Three strictly correlated electrons in a dot of 14 squares

In the continuous plane, the density ρ is constant on unit squares, listed with their lowest corners: A (1,0) 0.35, B (2,0) 0.1, C (3,0) 0.2, D (0,1) 0.15, E (1,1) 0.25, F (2,1) 0.15, G (3,1) 0.3, H (1,2) 0.15, J (2,2) 0.1, K (3,2) 0.2, L (0,3) 0.25, M (1,3) 0.15, P (2,3) 0.3, Q (3,3) 0.35. Pairs at distance d repel with w = 1/d. V is the least mean repulsion of any plan, a joint distribution of the 3 positions with density ρ.

Bounds on V are rounded outwards (lower ones down, upper ones up). Gaps come from the printed numbers.

With ∫rρ = (6.85, 6.4) and ∫r²ρ = 37.300, the mean d² of a pair is at most (37.300 − 87.883/3) ≈ 8.006, which would need a fixed centre of mass. As w is falling and convex in d², V ≥ 1.060.

A plan on cell centres becomes a continuous one, with the same distances, when all particles slide together across their cells. This one gives V ≤ 1.186:
probability | cells | d² | repulsion, rounded
0.05 | AGM | 5, 9, 8 | 0.447 + 0.333 + 0.354 = 1.134
0.05 | AGP | 5, 10, 5 | 0.447 + 0.316 + 0.447 = 1.210
0.05 | AHQ | 4, 13, 5 | 0.500 + 0.277 + 0.447 = 1.224
0.1 | AKL | 8, 10, 10 | 0.354 + 0.316 + 0.316 = 0.986
0.1 | AKM | 8, 9, 5 | 0.354 + 0.333 + 0.447 = 1.134
0.1 | BHQ | 5, 10, 5 | 0.447 + 0.316 + 0.447 = 1.210
0.1 | CDJ | 10, 5, 5 | 0.316 + 0.447 + 0.447 = 1.210
0.05 | CEP | 5, 10, 5 | 0.447 + 0.316 + 0.447 = 1.210
0.05 | CEQ | 5, 9, 8 | 0.447 + 0.333 + 0.354 = 1.134
0.05 | DGP | 9, 8, 5 | 0.333 + 0.354 + 0.447 = 1.134
0.15 | EGP | 4, 5, 5 | 0.500 + 0.447 + 0.447 = 1.394
0.15 | FLQ | 8, 5, 9 | 0.354 + 0.447 + 0.333 = 1.134

For a lower bound, take any plan and round each coordinate up or down at random, independently and without bias, to a mesh of spacing h. That adds a variance of h²/6 on average, so if w″ ≤ κ the repulsion rises by at most κh²/6 for each pair and axis, or κh² in all. Lowering 1/d to (3c² − d²)/(2c³) for d < c makes κ = 2/c³. Whatever the plan, each cell's weight goes equally to its corners, giving node occupations m. So for any potential u on the nodes, the rounded plan costs at least the mesh bound, Σmu + min(repulsion − Σu), minimized over all their configurations. For h = 1 and c = 2.7, with an optimal u rounded:
y = 0, x = 1, 2, 3, 4: m = 0.0875, 0.1125, 0.075, 0.05; u = 0.1, 0.151, 0.151, 0.045
y = 1, x = 0, 1, 2, 3, 4: m = 0.0375, 0.1875, 0.2125, 0.1875, 0.125; u = 0.064, 0.244, 0.339, 0.317, 0.179
y = 2, x = 0, 1, 2, 3, 4: m = 0.0375, 0.1375, 0.1625, 0.1875, 0.125; u = 0.1, 0.295, 0.432, 0.39, 0.238
y = 3, x = 0, 1, 2, 3, 4: m = 0.0625, 0.1375, 0.175, 0.2375, 0.1375; u = 0.078, 0.244, 0.353, 0.34, 0.202
y = 4, x = 0, 1, 2, 3, 4: m = 0.0625, 0.1, 0.1125, 0.1625, 0.0875; u = 0, 0.114, 0.174, 0.174, 0.06
Rounded down, Σmu is 0.7319 and the minimum is 0.3294, with particles at (3, 1), (0, 2) and (3, 3).

Finer meshes, with upper bounds from sliding plans across cells of side h (the best of which stands for V in gap/V), give
h | nodes | c | mesh bound | κh², rounded up | V ≥ | V ≤ | gap/V | time
1 | 24 | 2.7 | 1.061 | 0.102 | 0.959 | 1.186 | 20% | 0.03 s
1/2 | 75 | 2.5 | 1.102 | 0.032 | 1.070 | 1.148 | 6.9% | 0.1 s
1/3 | 154 | 2.4 | 1.113 | 0.017 | 1.096 | 1.141 | 4.0% | 0.6 s
1/4 | 261 | 2.4 | 1.115 | 0.010 | 1.105 | 1.139 | 3.0% | 2 s
1/6 | 559 | 2.3 | 1.1226 | 0.0046 | 1.1180 | 1.1364 | 1.6% | 20 s

Averages over the finest plan (uncertified):
one electron in | the others' centre | nearest neighbour
A, around (1.5, 0.5) | (2.5, 2.8) | 2.5
B, around (2.5, 0.5) | (2.2, 3.0) | 2.4
C, around (3.5, 0.5) | (2.2, 2.7) | 2.5
D, around (0.5, 1.5) | (3.0, 2.4) | 2.6
E, around (1.5, 1.5) | (3.0, 2.4) | 2.3
F, around (2.5, 1.5) | (2.0, 2.9) | 2.3
G, around (3.5, 1.5) | (1.7, 2.3) | 2.3
H, around (1.5, 2.5) | (3.1, 1.9) | 2.3
J, around (2.5, 2.5) | (1.9, 1.8) | 2.3
K, around (3.5, 2.5) | (1.4, 2.1) | 2.4
L, around (0.5, 3.5) | (2.7, 1.9) | 2.7
M, around (1.5, 3.5) | (2.4, 1.3) | 2.4
P, around (2.5, 3.5) | (2.3, 1.3) | 2.4
Q, around (3.5, 3.5) | (1.9, 1.6) | 2.4